An electron in a layer with a Coulomb-like wall potential and an electric field: hypervirial bounds

In effective atomic units, H = −½ d²/dz² − 0.5/z + z acts in the 1D continuum region 0 < z < 2, with ψ = 0 on both walls. The electric force is 1, towards the left wall. Use moments of the density to locate E, the second level, and its force on the wall at z = R = 2, meaning −∂E/∂R at fixed potential.

Bounds, including intermediate ones, are rounded outwards (lower ones down, upper ones up). Gaps come from the printed numbers.

With z = 2x and e = 8E, u = ψ obeys −u″ + Qu = eu, where Q = −2/x + 16x. Let ∫u² dx = 1 and w = u′(1)². For g(0) = 0, the commutator with g∂ + ∂g gives ⟨Dg⟩ = g(1)w, where Dg = ½g‴ + 2(e − Q)g′ − Q′g. So
  g = x: w = 2e + 2⟨1/x⟩ − 48⟨x⟩
  g = x²: w = 4e⟨x⟩ + 6 − 80⟨x²⟩
  g = x³: w = 6e⟨x²⟩ + 3 + 10⟨x⟩ − 112⟨x³⟩
  g = x⁴: w = 8e⟨x³⟩ + 12⟨x⟩ + 14⟨x²⟩ − 144⟨x⁴⟩
  g = x⁵: w = 10e⟨x⁴⟩ + 30⟨x²⟩ + 18⟨x³⟩ − 176⟨x⁵⟩
  g = x⁶: w = 12e⟨x⁵⟩ + 60⟨x³⟩ + 22⟨x⁴⟩ − 208⟨x⁶⟩
  g = x⁷: w = 14e⟨x⁶⟩ + 105⟨x⁴⟩ + 26⟨x⁵⟩ − 240⟨x⁷⟩
  g = x⁸: w = 16e⟨x⁷⟩ + 168⟨x⁵⟩ + 30⟨x⁶⟩ − 272⟨x⁸⟩
If Dg > 0 inside and g(1) ≤ 0, the two sides have opposite signs, so no level has that e. Dg is linear in e, so checking two energies excludes all between. The windows below are placed knowing the levels, from local-energy bounds.

g = 2x − 96x² + 468x³ − 824x⁴ + 617x⁵ − 167x⁶ has g(1) = 0 and
  x·Dg = e(4x − 384x² + 2808x³ − 6592x⁴ + 6170x⁵ − 2004x⁶) + 4 + 828x − 5304x² + 14654x³ − 51330x⁴ + 114982x⁵ − 108592x⁶ + 34736x⁷.
At e = 19 that is 4 + 904x − 12600x² + 68006x³ − 176578x⁴ + 232212x⁵ − 146668x⁶ + 34736x⁷, which stays above 0.92 on 0 < x < 1, coming closest near x = 0.58.
At e = 25 that is 4 + 928x − 14904x² + 84854x³ − 216130x⁴ + 269232x⁵ − 158692x⁶ + 34736x⁷, which stays above 1.8 on 0 < x < 1, coming closest near x = 0.18.
This excludes 19 ≤ e ≤ 25.

g = 2x − 21x² − 67x³ + 797x⁴ − 2175x⁵ + 2680x⁶ − 1579x⁷ + 363x⁸ has g(1) = 0 and
  x·Dg = e(4x − 84x² − 402x³ + 6376x⁴ − 21750x⁵ + 32160x⁶ − 22106x⁷ + 5808x⁸) + 4 − 327x + 8798x² − 52412x³ + 129154x⁴ − 221603x⁵ + 402730x⁶ − 546550x⁷ + 378960x⁸ − 98736x⁹.
At e = 27 that is 4 − 219x + 6530x² − 63266x³ + 301306x⁴ − 808853x⁵ + 1271050x⁶ − 1143412x⁷ + 535776x⁸ − 98736x⁹, which stays above 0.57 on 0 < x < 1, coming closest near x = 0.46.
At e = 35 that is 4 − 187x + 5858x² − 66482x³ + 352314x⁴ − 982853x⁵ + 1528330x⁶ − 1320260x⁷ + 582240x⁸ − 98736x⁹, which stays above 0.45 on 0 < x < 1, coming closest near x = 0.68.
This excludes 27 ≤ e ≤ 35.

Local-energy bounds show that the second level is the only one between e = 35 and 66, with the next Δ ≈ 48.5 higher. For each degree of g, linear programs extend chains of excluded windows inwards from those two values until the steps become small, each aimed part of the way to the known level and checked exactly. On what is left, any g with g(1) = 1 puts w between the extremes of Dg.
degree | new windows | e ≥ | e ≤ | gap/Δ | w ≥ | w ≤ | seconds
4 | 0 | 35 | 66 | 0.64 | – | – | 0.06
6 | 0 | 35 | 66 | 0.64 | – | – | 0.07
8 | 1 | 36 | 66 | 0.62 | – | – | 0.1
10 | 11 | 40.2 | 49.3 | 0.19 | 61 | 83 | 0.4
12 | 13 | 41.1 | 43.3 | 0.045 | 63.9 | 69.2 | 0.4
14 | 10 | 41.2 | 42.4 | 0.025 | 64.0 | 66.8 | 0.6
16 | 11 | 41.23 | 41.96 | 0.015 | 64.0 | 65.9 | 0.8
The best of these give 5.153 ≤ E ≤ 5.245, and the force w/(2R³) = w/16 lies between 4.00 and 4.12.

The eigenfunction has e ≈ 41.29, ⟨1/x⟩ ≈ 3.173, ⟨x⟩ ≈ 0.5147 and ⟨x²⟩ ≈ 0.3348 (uncertified), so the first relation reads w ≈ 82.58 + 6.35 − 24.71 ≈ 64.2.